Temple and Schur bounds for Fe₄ as a sulfide-bridged cubane

Sites 1, 2, 3 are Fe³⁺ (s = 5/2); site 4 is Fe²⁺ (s = 2). H = Σ J Sᵢ·Sⱼ over 6 bonds (model values, cm⁻¹):
J = 300 on 1–2, 2–3
J = 270 on 1–3
J = 100 on 1–4, 3–4
J = 70 on 2–4
Bound E(S), the lowest energy of total spin S, and find the ground state's spin.

Bounds are rounded outwards (lower ones down, upper ones up), and the terms of Schur's sum are rounded up. Errors and differences come from the printed numbers.

With S(…) summing spins, H is H₀ = 270 S₁·S₃ + 300 S(1,3)·S₂ + 100 S(1,2,3)·S₄ plus V = −30 S₂·S₄. If S(1,3) and S(1,2,3) have spins a and b, H₀ has Kambe's levels ε = −15 a(a+1) + 100 b(b+1) + 50 S(S+1) − 3975. Also −30 S₂·S₄ ≥ −30×(5/2)×2 = −150.

By Weyl, a sector's nth level is at least its nth ε − 150; ρ is this bound for n = 2. Its first Kambe state has ⟨H⟩ = η ≥ E, where each bond of V adds J × projection factors × the dot product of the groups it joins. V's squared elements w to other states follow from 6j symbols, and only nonzero ones are listed. Temple gives E ≥ η − Σw/(ρ − η) if η < ρ. The Schur complement gives E ≥ L if L < ρ and Σ w/(ε − 150 − L) ≤ η − L.

S = 1/2, 10 multiplets: (a, b) = (4, 3/2) at ε = −3862.5, (3, 3/2) at −3742.5, (2, 3/2) at −3652.5, (1, 3/2) at −3592.5, …
  η = −3862.5 − 30×(−1)×(−9/2) = −3997.5, and ρ = −3892.5.
  To (4, 5/2) at −3362.5: w = 30²×2 = 1800
  Temple: E ≥ −3997.5 − 1800/105 ≥ −4014.65, worse than Weyl's −4012.5.
  Schur: L = −4001.19 works, as 1800/488.69 ≤ 3.684 ≤ 3.69.

S = 3/2, 17 multiplets: (a, b) = (3, 1/2) at ε = −3892.5, (2, 1/2) at −3802.5, (4, 3/2) at −3712.5, (3, 3/2) at −3592.5, …
  η = −3892.5 − 30×(−5/3)×(−3/2) = −3967.5, and ρ = −3952.5.
  To (3, 3/2) at −3592.5: w = 30²×10 = 9000
  Temple: E ≥ −3967.5 − 9000/15 ≥ −4567.50, worse than Weyl's −4042.5.
  Schur: L = −4002.17 works, as 9000/259.67 ≤ 34.66 ≤ 34.67.

Diagonalization certifies −4000.4608 ≤ E(1/2) ≤ −4000.4607. Errors from that upper end, relative to η − E ≈ −3997.5 + 4000.4607 = 2.9607, with Schur and Ritz keeping the lowest Kambe states exactly:
  Weyl: ≥ −4012.5 (407%)
  Temple: ≥ −4014.65 (479%)
  1 to 5 states: ≥ −4001.19 (25%), ≤ −3997.5 (100%)
  9 states: ≥ −4000.4608 (<0.01%), ≤ −4000.4607 (<0.01%)
Second-order perturbation theory, −3997.5 − 1800/500 ≈ −4001.10, is too low by 22% of η − E.

For other spins Weyl gives E(5/2) ≥ −3792.5 from (3, 1/2), E(7/2) ≥ −3262.5 from (4, 3/2), E(9/2) ≥ −2462.5 from (5, 5/2), and no less for the rest. That leaves S = 1/2 and 3/2 open. With every sector diagonalized, E(1/2) ≤ −4000.4607 and any other spin has E ≥ −3990.198, so 1/2 is lowest, by at least 10.2627 cm⁻¹.